Building a superpotential for a sum of two powers, one function at a time

In the continuum in three dimensions, H = −∇² + V(r) (ħ = 1, mass ½), with V(r) = r^(3/2) − 0.2/r. Bound the lowest level E with ℓ = 0 and with ℓ = 1 by factorizing H. Errors are relative to the kinetic energy.

Bounds are rounded outwards (lower ones down, upper ones up). Errors come from the printed numbers, unless stated otherwise.

For ℓ = 0 and any φ(r), let A = d/dr − 1/r + φ. On reduced radial functions H = A†A + L, where L = V + φ′ + 2φ/r − φ², so E ≥ inf L (Barta), as A†A ≥ 0. If the solution of Au = 0 has a finite norm and energy, it gives the upper bound ⟨L⟩. Maximizing inf L is a convex problem. Of 33 candidate terms, each step adds the one that does best and can be rounded and proved in interval arithmetic, with near ties going to the shorter formula. A few of the others, picked by rank, are compared with it, using unrounded and uncertified optima. The tables give each step's bounds, L at a few radii, and the time to round and prove the lower bound. Errors are measured from the middle of the node count's interval.

1. Alone, √(0.2 + r) leaves an error of 28%. Using a constant instead would make it 2.1 times as large, and using 1/(5 + r) instead would make it 2.6 times as large. With φ = 0.9√(0.2 + r), L = −0.2/r − 0.162 − 0.81r + r^(3/2) + 1.8√(0.2 + r)/r + 0.45/√(0.2 + r) ≥ 2.16, tightest at r ≈ 1.2. Here u = r exp(−0.6(0.2 + r)^(3/2)).
2. Adding r/√(25 + r²) removes 98% of the error. That gain would be 88% as large with r/(25 + r²), 53% with 1/(5 + r) and under 1% with 1/r. With φ = 0.224√(0.2 + r) + 3.23r/√(25 + r²), L = −0.2/r − 0.0100352 − 0.050176r + r^(3/2) + 0.448√(0.2 + r)/r + 0.112/√(0.2 + r) − 1.44704r√(0.2 + r)/√(25 + r²) + 9.69/√(25 + r²) − 10.4329r²/(25 + r²) − 3.23r²/(25 + r²)^(3/2) ≥ 2.4953, tightest at r ≈ 0.75 and 1.5. Here u = r exp(−56(0.2 + r)^(3/2)/375 − 3.23√(25 + r²)).
3. Adding r e^(−0.04r²) removes 37% of the error. That gain would be 82% as large with r/(25 + r²), 27% with √r and 22% with r^(3/4). With φ = 0.23√(0.2 + r) + 3.8r/√(25 + r²) − 0.121r e^(−0.04r²), φ′ = 0.115/√(0.2 + r) + 95/(25 + r²)^(3/2) + 0.00484(2r² − 25)e^(−0.04r²) and L ≥ 2.4984, tightest at r ≈ 0.73 and 1.9.
4. Adding r/√(4 + r²) removes 59% of the error. That gain would be 99.6% as large with r e^(−5r). With φ = 0.2237√(0.2 + r) + 4.46r/√(25 + r²) − 0.326r e^(−0.04r²) + 0.1692r/√(4 + r²), φ′ = 0.11185/√(0.2 + r) + 111.5/(25 + r²)^(3/2) + 0.01304(2r² − 25)e^(−0.04r²) + 0.6768/(4 + r²)^(3/2) and L ≥ 2.5015, tightest at r ≈ 0.90 and 1.9.
5. Adding r e^(−5r) removes 65% of the error. That gain would be 96% as large with r/(0.04 + r²). With φ = 0.224√(0.2 + r) + 4.46r/√(25 + r²) − 0.322r e^(−0.04r²) + 0.1584r/√(4 + r²) − 0.065r e^(−5r), φ′ = 0.112/√(0.2 + r) + 111.5/(25 + r²)^(3/2) + 0.01288(2r² − 25)e^(−0.04r²) + 0.6336/(4 + r²)^(3/2) + 0.065(5r − 1)e^(−5r) and L ≥ 2.50291, tightest at r ≈ 0.97 and 2.1.

A validated node count gives 2.50367647 < E < 2.50367648, with a kinetic energy near 1.22.
step | lower | error | upper | error | L(0.2) | L(0.68) | L(1.2) | L(1.8) | L(3) | time
1 | 2.16 | 28% | 2.542 | 3.1% | 5.17 | 2.52 | 2.17 | 2.42 | 3.86 | 10 ms
2 | 2.4953 | 0.69% | 2.50393 | 0.021% | 2.5453 | 2.4962 | 2.4965 | 2.4982 | 2.720 | 30 ms
3 | 2.4984 | 0.43% | 2.503715 | 0.0032% | 2.5662 | 2.4987 | 2.5017 | 2.4990 | 2.5923 | 50 ms
4 | 2.5015 | 0.18% | 2.5036805 | 0.00033% | 2.5561 | 2.5028 | 2.5019 | 2.5016 | 2.5041 | 0.1 s
5 | 2.50291 | 0.063% | 2.50367672 | 0.000020% | 2.50898 | 2.50407 | 2.50313 | 2.50303 | 2.50434 | 0.2 s

Refitting without one term multiplies the final unrounded error by ∞ (√(0.2 + r)), 22 (r/√(25 + r²)), 5.4 (r e^(−0.04r²)), 2.8 (r/√(4 + r²)) and 2.8 (r e^(−5r)). At step 3 the dual optimum (uncertified), the lowest-energy distribution that these terms can't rule out, puts probabilities 0.58 and 0.42 at r ≈ 0.737 and 1.92. Its ⟨r⟩ ≈ 1.23 and ⟨V⟩ ≈ 1.28 compare with the true 1.25 and 1.28.

For ℓ = 1, L = V + φ′ + 4φ/r − φ².

1. Alone, √(0.5 + r) leaves an error of 19%. Using a constant instead would make it 1.8 times as large, and using 1/(5 + r) instead would make it 2.4 times as large. With φ = 0.9√(0.5 + r), L = −0.2/r − 0.405 − 0.81r + r^(3/2) + 3.6√(0.5 + r)/r + 0.45/√(0.5 + r) ≥ 3.76, tightest at r ≈ 1.7. Here u = r² exp(−0.6(0.5 + r)^(3/2)).
2. Adding r/√(25 + r²) removes 95% of the error. That gain would be 92% as large with r/(1 + r²). With φ = 0.1√(0.5 + r) + 3.54r/√(25 + r²), L = −0.2/r − 0.005 − 0.01r + r^(3/2) + 0.4√(0.5 + r)/r + 0.05/√(0.5 + r) − 0.708r√(0.5 + r)/√(25 + r²) + 17.7/√(25 + r²) − 12.5316r²/(25 + r²) − 3.54r²/(25 + r²)^(3/2) ≥ 4.102, tightest at r ≈ 0.71 and 1.9. Here u = r² exp(−(0.5 + r)^(3/2)/15 − 3.54√(25 + r²)).
3. Adding r e^(−0.04r²) removes 76% of the error. That gain would be 87% as large with r/(25 + r²). With φ = 0.14√(0.5 + r) + 4.54r/√(25 + r²) − 0.2451r e^(−0.04r²), φ′ = 0.07/√(0.5 + r) + 113.5/(25 + r²)^(3/2) + 0.009804(2r² − 25)e^(−0.04r²) and L ≥ 4.1161, tightest at r ≈ 1.2 and 2.4.

A validated node count gives 4.1205482 < E < 4.1205483, with a kinetic energy near 1.86.
step | lower | error | upper | error | L(0.5) | L(1.1) | L(1.7) | L(2.3) | L(3) | time
1 | 3.76 | 19% | 4.175 | 2.9% | 6.79 | 4.17 | 3.76 | 4.02 | 4.78 | 10 ms
2 | 4.102 | 1.0% | 4.12147 | 0.050% | 4.114 | 4.110 | 4.105 | 4.114 | 4.247 | 40 ms
3 | 4.1161 | 0.24% | 4.120572 | 0.0013% | 4.222 | 4.1169 | 4.1181 | 4.1163 | 4.1251 | 60 ms

At step 3 the dual optimum (uncertified), the lowest-energy distribution that these terms can't rule out, puts probabilities 0.54 and 0.46 at r ≈ 1.18 and 2.39. Its ⟨r⟩ ≈ 1.74 and ⟨V⟩ ≈ 2.26 compare with the true 1.74 and 2.26.

These factorizations alone put the excitation energy between 1.6124 and 1.6177.